Spin conditions in density-matrix bounds: MgP⁺, (6e, 8o)

The bond length is set to 2.49 Å. H is the Coulomb Hamiltonian of 6 electrons in the 8 natural orbitals of a CASSCF/cc-pVDZ solution, averaged equally over ³A₂ and ¹A₂, with 10 inner orbitals (6 a₁, 2 b₁, 2 b₂) kept full. This finite model is defined by its integrals in double precision, and its lower bounds say nothing about the continuum.

Orbitals (C2v labels; main atomic weights; outer means beyond the valence shells):
1 (a₁): P 3sσ
2 (a₁): σ; P 3p 55%, Mg 3s 35%
3 (b₁), 4 (b₂): P 3pπ
5 (a₁): σ*; Mg 3s 54%, P 3p 41%
6 (a₁): outer P dδ
7 (b₁), 8 (b₂): outer P dπ

The determinant Φ with occupations |22110000⟩ and unpaired spins up lies at −540.0715 hartree. E is H's lowest triplet eigenvalue, in millihartree (mEh) from there, and −E will be called the correlation energy. How much does each way of imposing the spin tighten the lower bound, and can the bounds order the triplet and the singlet of this H?

Energy bounds are rounded outwards (lower ones down, upper ones up). The gaps and percentages that follow come from the printed numbers.

⟨H⟩ is linear in the one- and two-electron density matrices (the moments), so its minimum under conditions that every state obeys is a lower bound, here certified in interval arithmetic. The minimizing moments are called the optimum. With annihilators a, occupations n = a†a and their total N, ⟨B†B⟩ ≥ 0 for any linear combination B of monomials aa (D), a†a† (Q) or a†a (G). For aaa (T1) or a†aa (T2), the three-electron terms cancel in ⟨B†B + BB†⟩ ≥ 0. T2′ is ⟨B†B + CC†⟩ ≥ 0, where C is of type a†aa and B adds single annihilators to it.

Full CI (384 ³A₂ functions) gives a state Ψ with the leading weights |22110000⟩ 0.884, |20112000⟩ 0.044, |21111000⟩ 0.033, |12110100⟩ 0.0070, |11210010⟩ 0.0041, |11120001⟩ 0.0041 and occupations 1.972, 1.851, 0.997, 0.997, 0.139, 0.012, 0.016, 0.016. Ψ proves E ≤ −65.169 and is numerically exact, so a lower bound's gap to that is its own slack. The lowest singlet (¹A₂, led by |22110000⟩ 0.914, |20112000⟩ 0.042) is at most −28.232, the lowest quintet (⁵A₂, led by |21111000⟩ 0.962, |11111100⟩ 0.0081) is at most 6.9 and the lowest septet (⁷B₂, led by |11111010⟩ 0.998, |10101111⟩ 0.00059) is at most 603.3.

With only ⟨X(N − 6)⟩ = 0, for X = 1 or a†a, every spin is admitted. ⟨X(S_z − 1)⟩ = 0 admits every S ≥ 1. ⟨S²⟩ = 2 on spin-averaged moments admits mixtures, such as 2/3 singlet and 1/3 quintet (2/3×0 + 1/3×6 = 2). Those trial states give 2/3×(−28.232) + 1/3×6.9 ≈ −16.5, which is above E, so this mixture does no harm. One can also fix ⟨S²⟩ together with any S_z of the triplet. In the top component, S_z = 1, which is Ψ's and has 4 ↑ and 2 ↓ electrons, ⟨S₋S₊⟩ = 2 − 1×2 = 0, so ⟨XS₊⟩ = 0 as well.

Lower bounds on E, with gaps over the correlation energy (– was not run):
imposed | moments | DQG | DQG+T1 | DQG+T1+T2′ | seconds | ⟨S²⟩ at DQG
no spin | 352 | −98.8 (52%) | −90.5 (39%) | −67.076 (2.9%) | 0.09/0.2/1.3 | 1.91
S², averaged | 352 | −98.7 (51%) | −88.8 (36%) | −66.906 (2.7%) | 0.08/0.2/1.3 | 2.00
S_z = 1 alone | 876 | −80.00 (23%) | −72.85 (12%) | – | 0.5/0.8 | 2.04
S², S_z = 0 | 876 | −93.8 (44%) | −84.50 (30%) | – | 0.5/0.8 | 2.00
S², S_z = 1, S₊ | 876 | −79.49 (22%) | −72.58 (11%) | −65.509 (0.52%) | 0.5/0.9/6.7 | 2.00

The top component closes 57% of the averaged DQG gap.

With S_z = 1 alone, the DQG optimum breaks ⟨XS₊⟩ = 0 for X = a†₄↓a₄↑.
term of XS₊ | Ψ | that optimum
a†₁↑a†₄↓a₄↑a₁↓ | 0.000 | −0.001
a†₂↑a†₄↓a₄↑a₂↓ | −0.008 | −0.007
a†₃↑a†₄↓a₄↑a₃↓ | 0.004 | 0.012
n₄↓ − n₄↑n₄↓ | 0.013 | 0.024
a†₄↓a†₅↑a₅↓a₄↑ | −0.009 | −0.008
a†₄↓a†₆↑a₆↓a₄↑ | 0.000 | −0.001
a†₄↓a†₇↑a₇↓a₄↑ | 0.000 | 0.000
a†₄↓a†₈↑a₈↓a₄↑ | 0.000 | 0.000
sum | 0.000 | 0.019

Even in the top component, the DQG optimum violates T1, for example on orbitals 3, 4 [P 3pπ] and 6 [outer P dδ]. For B = a₆↑a₄↑a₃↑ (braces are anticommutators), {B†, B} = n₃↑n₄↑n₆↑ + (1−n₃↑)(1−n₄↑)(1−n₆↑) = 1 − n₃↑ − n₄↑ − n₆↑ + n₃↑n₄↑ + n₃↑n₆↑ + n₄↑n₆↑ has the mean 0.002 in Ψ, but −0.004 in that optimum. Alone, this inequality gives E ≥ −79.42, closing 0.5% of the gap.

There too, the DQG optimum violates T2, for example on orbitals 3, 4 [P 3pπ] and 6 [outer P dδ]. For B = a†₄↓a₆↑a₃↑, {B†, B} = n₃↑(1−n₄↓)n₆↑ + (1−n₃↑)n₄↓(1−n₆↑) = n₄↓ − n₃↑n₄↓ + n₃↑n₆↑ − n₄↓n₆↑ has the mean 0.002 in Ψ, but −0.003 in that optimum. Alone, this inequality gives E ≥ −79.47, closing 0.1% of the gap.

With averaged moments, the DQG optimum violates T1, for example on orbitals 2 [σ], 4 [P 3pπ] and 5 [σ*]. Take B₁ = a₅↑a₄↑a₂↓ and B₂ = a₅↑a₄↓a₂↑.
rounded mean of | averaged Ψ | DQG
{B₁†, B₁} = n₂↓n₄↑n₅↑ + (1−n₂↓)(1−n₄↑)(1−n₅↑) = 1 − n₂↓ − n₄↑ − n₅↑ + n₂↓n₄↑ + n₂↓n₅↑ + n₄↑n₅↑ | 0.013 | 0.007
{B₂†, B₂} = n₂↑n₄↓n₅↑ + (1−n₂↑)(1−n₄↓)(1−n₅↑) | 0.022 | 0.005
{B₁†, B₂} = [n₅↑ + (1−n₅↑)]a†₂↓a†₄↑a₄↓a₂↑ = a†₂↓a†₄↑a₄↓a₂↑ | −0.005 | 0.013
In the last column the cross term's size exceeds the Cauchy–Schwarz limit √(0.007×0.005) = 0.006. For B = B₁ − B₂, ⟨B†B + BB†⟩ = 0.007 + 0.005 − 2×0.013 = −0.014, against 0.045 in the averaged Ψ.

The singlet is bounded with averaged moments and ⟨S²⟩ = 0. With the top component's bounds and the two trial energies, that encloses its height above the triplet.
conditions | singlet ≥ | at least | at most
DQG | −55.4 | −55.4 − (−65.169) = 9.769 | −28.232 − (−79.49) = 51.258
DQG+T1 | −48.02 | −48.02 − (−65.169) = 17.149 | −28.232 − (−72.58) = 44.348
DQG+T1+T2′ | −29.783 | −29.783 − (−65.169) = 35.386 | −28.232 − (−65.509) = 37.277
DQG proves that the triplet is the lower of the two in these orbitals, and the last rung pins the splitting to a width of 1.891, or 5.1% of the trial energies' difference.